A particle in a polyiamond of 20 triangles

·· ▲A ·· ·· ·· ·· ·· ··
·· ▼B ▲C ▼D ▲E ▼F ▲G ··
▼H ▲I ▼J ▲K ▼L ▲M ▼N ▲O
▲P ▼Q ·· ▼R ·· ▼S ▲T ··

These equilateral triangles of side 1 are joined along their common edges. Bound the lowest eigenvalue λ₁ of the continuum −∇² with hard walls. Then enclose the next levels.

Bounds are rounded outwards (lower ones down, upper ones up), and the tabulated levels μ are rounded down. Gaps and ratios come from the printed bounds.

The area is 5√3, so Faber–Krahn gives λ₁ ≥ 2.097. Along the three lattice directions, chord lengths ℓ are at most (4, 3, 3) in J, K and L; (3, 3, 3) in C, D and E; (4, 3, 2) in I and M. Each chord costs at least π²/ℓ², |∇ψ|² is 2/3 of the three squared derivatives' sum, and no triangle, listed or not, has a smaller Σ1/ℓ² than the first, so λ₁ ≥ (2π²/3)(1/16 + 1/9 + 1/9) ≥ 1.873.

Crouzeix–Raviart functions are linear on each triangle and match only at edge midpoints. Their lowest level μ obeys μu = 16u − 4s, where s sums u over the other edges of an edge's two triangles. By Collatz–Wielandt, the largest s/u for any positive u on the 21 inner edges bounds μ from below:

edge | u | s | s/u ≤
AB | 11 | 34 | 3.091
BC | 34 | 11 + 42 + 60 = 113 | 3.324
CD | 42 | 34 + 60 + 46 = 140 | 3.334
CJ | 60 | 34 + 42 + 54 + 70 = 200 | 3.334
DE | 46 | 42 + 41 + 70 = 153 | 3.327
EF | 41 | 46 + 70 + 21 = 137 | 3.342
EL | 70 | 46 + 41 + 76 + 70 = 233 | 3.329
FG | 21 | 41 + 28 = 69 | 3.286
GN | 28 | 21 + 48 + 23 = 92 | 3.286
HI | 24 | 54 + 26 = 80 | 3.334
IJ | 54 | 60 + 24 + 26 + 70 = 180 | 3.334
IQ | 26 | 24 + 54 + 8 = 86 | 3.308
JK | 70 | 60 + 54 + 76 + 44 = 234 | 3.343
KL | 76 | 70 + 70 + 44 + 70 = 254 | 3.343
KR | 44 | 70 + 76 = 146 | 3.319
LM | 70 | 70 + 76 + 48 + 39 = 233 | 3.329
MN | 48 | 28 + 70 + 39 + 23 = 160 | 3.334
MS | 39 | 70 + 48 + 12 = 130 | 3.334
NO | 23 | 28 + 48 = 76 | 3.305
PQ | 8 | 26 | 3.250
ST | 12 | 39 | 3.250

So μ ≥ 16 − 4×117/35 = 92/35, from JK. Liu's bound 1/λ₁ ≤ 1/μ + (0.1893h)² allows for what such functions miss on triangles of side h. With h = 1 it gives λ₁ ≥ 2.402. From above, take a continuous piecewise linear ψ with these values on the lattice with h = 1/2, where dots lie on the wall:

         ·
       ·   ·
     ·   1   ·   ·   ·   ·   ·
       ·   5  10  13  12   8   ·
 ·   ·   ·  11  17  19  16   8   ·
   ·   2   6  12  15  14  11   4   ·
     ·   2   ·   6   ·   6   ·   ·   ·
   ·   0   ·   ·   ·   ·   1   ·
 ·   ·   ·       ·       ·   ·   ·

With Σψ² = 2413 and Σψψ′ = 5528 over neighbouring pairs, λ₁ ≤ 32(7239 − 5528)/(7239 + 5528) ≤ 4.289. On finer meshes, the same two methods give:

h | edges | μ | lower | upper | gap/upper | time
1/2 | 102 | 3.267 | 3.174 | 4.278 | 26% | 10 ms
1/4 | 444 | 3.5107 | 3.483 | 3.887 | 10% | 20 ms
1/8 | 1848 | 3.6089 | 3.601 | 3.758 | 4.2% | 60 ms
1/16 | 7536 | 3.649 | 3.647 | 3.711 | 1.7% | 0.8 s (also bounding λ₂ to λ₉)

The finest mesh also proves λ₂ ≥ ρ = 6.46. For a normalized trial state u of energy Λ < ρ and a field σ with div σ = −Λu, let η² = ∫|σ − ∇u|². Lehmann–Goerisch gives 1/λ₁ ≤ 1/Λ + ρη²/(Λ²(ρ − Λ)).

degree | triangles | η² | lower | upper Λ | gap/upper | time
2 | 80 | 0.115 | 3.50 | 3.76 | 6.9% | 20 ms
4 | 80 | 0.0305 | 3.627 | 3.6976 | 1.9% | 30 ms
2 | 208, graded | 0.017 | 3.654 | 3.694 | 1.1% | 20 ms
4 | 336, graded | 0.000143 | 3.67848 | 3.678822 | 0.0093% | 90 ms

With λ₆ ≥ 15.1 and five trial states of degree 4, the matrix form of the same bound gives:

level | Liu, h = 1/16 | lower | upper | upper over λ₁'s
2 | 6.463 | 6.51967 | 6.52059 | 1.77
3 | 10.30 | 10.3977 | 10.4001 | 2.83
4 | 11.52 | 11.6200 | 11.6232 | 3.16
5 | 12.55 | 12.6431 | 12.6466 | 3.44